Band minimum with Rashba spin–orbit coupling and a Zeeman term, in a rectangular lattice with plane group p2mg

A spin-½ particle in the infinite plane has H = p² + 0.6 p₁σy − 0.6 p₂σx + 0.1 σz + V, where p₁ and p₂ are the components of −i∇ along ∇x and across it (on the side of ∇y), and

V = −0.2 C₁ + 0.1 C₂ − 0.2 C₃
C₁ = cos y
C₂ = sin x sin y
C₃ = sin x sin 2y

The coordinates are the phases bᵢ·r of the cell's reciprocal basis, so ∇² = ∂x² + 0.5∂y², with energies in units of ħ²b₁²/2m. Reciprocal vectors G = (h, j) have integer entries, and |G|² = h² + 0.5j². Bound its least energy E₁ over all Bloch vectors.

Bounds are rounded outwards (lower ones down, upper ones up), and squared distances are rounded up. Percentages come from the printed numbers.

Term by term V ≥ −(0.2×1 + 0.1×1 + 0.2×1) = −0.5, and subdividing the cell proves V ≥ v = −0.297. First bound E₀, the least energy of p² + V, whose eigenfunction is positive and so fully symmetric.

function | t = p² | mean square
f₁ = 1 | 0 | 1
f₂ = cos y | 0.5 | 1/2
f₃ = sin x sin y | 1.5 | 1/4
f₄ = cos 2y | 2 | 1/2
f₅ = sin x sin 2y | 3 | 1/4
f₆ = sin x sin 3y | 5.5 | 1/4

C₁f₁ = f₂
C₂f₁ = f₃
C₃f₁ = f₅
Vf₁ = −0.2 f₂ + 0.1 f₃ − 0.2 f₅
C₁f₂ = (1/2) f₁ + (1/2) f₄
C₂f₂ = (1/2) f₅
C₃f₂ = (1/2) f₃ + (1/2) f₆
Vf₂ = −0.1 f₁ − 0.1 f₃ − 0.1 f₄ + 0.05 f₅ − 0.1 f₆

Orthogonal to f₁ and f₂, p² + V ≥ t + v ≥ 1.5 − 0.297 = 1.203. So E = −0.042 is a lower bound if the Schur complement of p² + V − E on f₁ and f₂ is nonnegative. Each other function lowers that by at most the product of its couplings over t + v − E, which leaves [[a, b], [b, c]], with
a = 0.042 − 0.0025/1.245 − 0.01/2.745 ≥ 0.0363
c = 0.271 − 0.0025/1.245 − 0.005/1.745 − 0.000625/2.745 − 0.0025/5.245 ≥ 0.2654
|b| = |−0.1 + 0.0025/1.245 + 0.0025/2.745| ≤ 0.0971
As a > 0 and ac ≥ b², E₀ ≥ −0.042. From above, f₁ + u f₂ has energy (−0.2 u + 0.25 u²)/(1 + 0.5 u²), and u = 0.37 gives E₀ ≤ −0.037. More functions give −0.0407 ≤ E₀ ≤ −0.0406.

Without V the least energy is min [p² − √(0.36 p² + 0.01)] = −53/450, so E₁ ≥ −0.415. Multiplying the minimizing spinor plane wave by that eigenfunction gives E₁ ≤ E₀ − 53/450 ≤ −0.158. Completing squares, H = (p₁ + 0.3σy)² + (p₂ − 0.3σx)² − 0.18 + 0.1σz + V. A gauge field, even a matrix one, can't bring the kinetic energy below that of the spinor's modulus, so this diamagnetic inequality gives E₁ ≥ E₀ − 0.18 − 0.1 ≥ −0.321. Or give a share s of p² to the spin terms and the rest to V, and add the two parts' least energies. These rows include the best of s = 0.1, 0.2, …, 0.9:

s | spin part ≥ | lattice part ≥ | E₁ ≥
0.5 | −0.194 | −0.070 | −0.264
0.7 | −0.149 | −0.095 | −0.244
0.9 | −0.125 | −0.146 | −0.271

V's symmetries, with the spin turned to match and time reversed for each reflection, leave 1/4 of the zone, a quadrilateral with corners Γ = (0, 0), Y = (0, 1/2), X = (1/2, 0) and S = (1/2, 1/2). Keep 86 spinor waves, and use H ≥ p² − 0.6 |p| − 0.397 on the rest, with |p| ≥ |G| − max |k|, in a Schur complement at energy 0.4, to get a lower matrix. Cut the domain into cells, and let μ be the lower matrix's least eigenvalue at k, which is at most the lowest band there. For any point c, μ − |k − c|² is concave in k, so its least value at the corners bounds the whole cell. With rounded entries, eight triangles give E₁ ≥ −0.206:

corners | μ there | c | squared distance to c | least difference
Γ, (0, 1/4), (1/4, 1/4) | −0.166, −0.176, −0.180 | (0.13, 0.16) | 0.030, 0.021, 0.019 | −0.199
Γ, (1/4, 0), (1/4, 1/4) | −0.166, −0.178, −0.180 | (0.15, 0.13) | 0.031, 0.019, 0.018 | −0.198
(0, 1/4), Y, (1/4, 1/4) | −0.176, −0.184, −0.180 | (0.12, 0.38) | 0.023, 0.022, 0.026 | −0.206
(1/8, 3/8), Y, (1/4, 1/2) | −0.184, −0.184, −0.180 | (0.12, 0.5) | 0.008, 0.015, 0.017 | −0.199
(1/4, 0), X, (1/4, 1/4) | −0.178, −0.121, −0.180 | (0.26, 0.13) | 0.009, 0.067, 0.008 | −0.188
(1/4, 1/4), (1/8, 3/8), (1/4, 1/2) | −0.180, −0.184, −0.180 | (0.2, 0.38) | 0.011, 0.006, 0.010 | −0.191
(1/4, 1/4), (1/4, 1/2), S | −0.180, −0.180, −0.107 | (0.25, 0.38) | 0.009, 0.008, 0.070 | −0.189
(1/4, 1/4), X, S | −0.180, −0.121, −0.107 | (0.31, 0.22) | 0.005, 0.061, 0.076 | −0.185

Ritz's value at about (0.137, 0.500), found by the bisection below, gives E₁ ≤ −0.185282. The slack is the distance to the best upper bound, as a share of E₀ − E₁ ≈ 0.145. Now bisect the worst cell repeatedly, each half keeping its parent's bound if that is better. Here the corner values and distances aren't rounded.

method | E₁ ≥ | slack | time
diamagnetic | −0.321 | 94% | –
sharing, s = 0.7 | −0.244 | 40% | –
two triangles | −0.237 | 36% | 14 ms
eight triangles | −0.205 | 14% | 78 ms
30 triangles | −0.1868 | 1.0% | 0.3 s
120 triangles | −0.185283 | 0.00069% | 1.3 s

So −0.185283 ≤ E₁ ≤ −0.185282. At Γ the band is at least −0.166, so the minimum isn't there. The spin terms gain between 1.22 and 1.23 times what they do without V. At other couplings:

spin–orbit terms times | E₀ − E₁ | without V | a near-best k
0.5 | [0.104, 0.105] | 0.100 | (0, 0)
1 | [0.144, 0.145] | 0.118 | (0.14, 0.50)
1.5 | [0.267, 0.268] | 0.215 | (0.33, 0.50)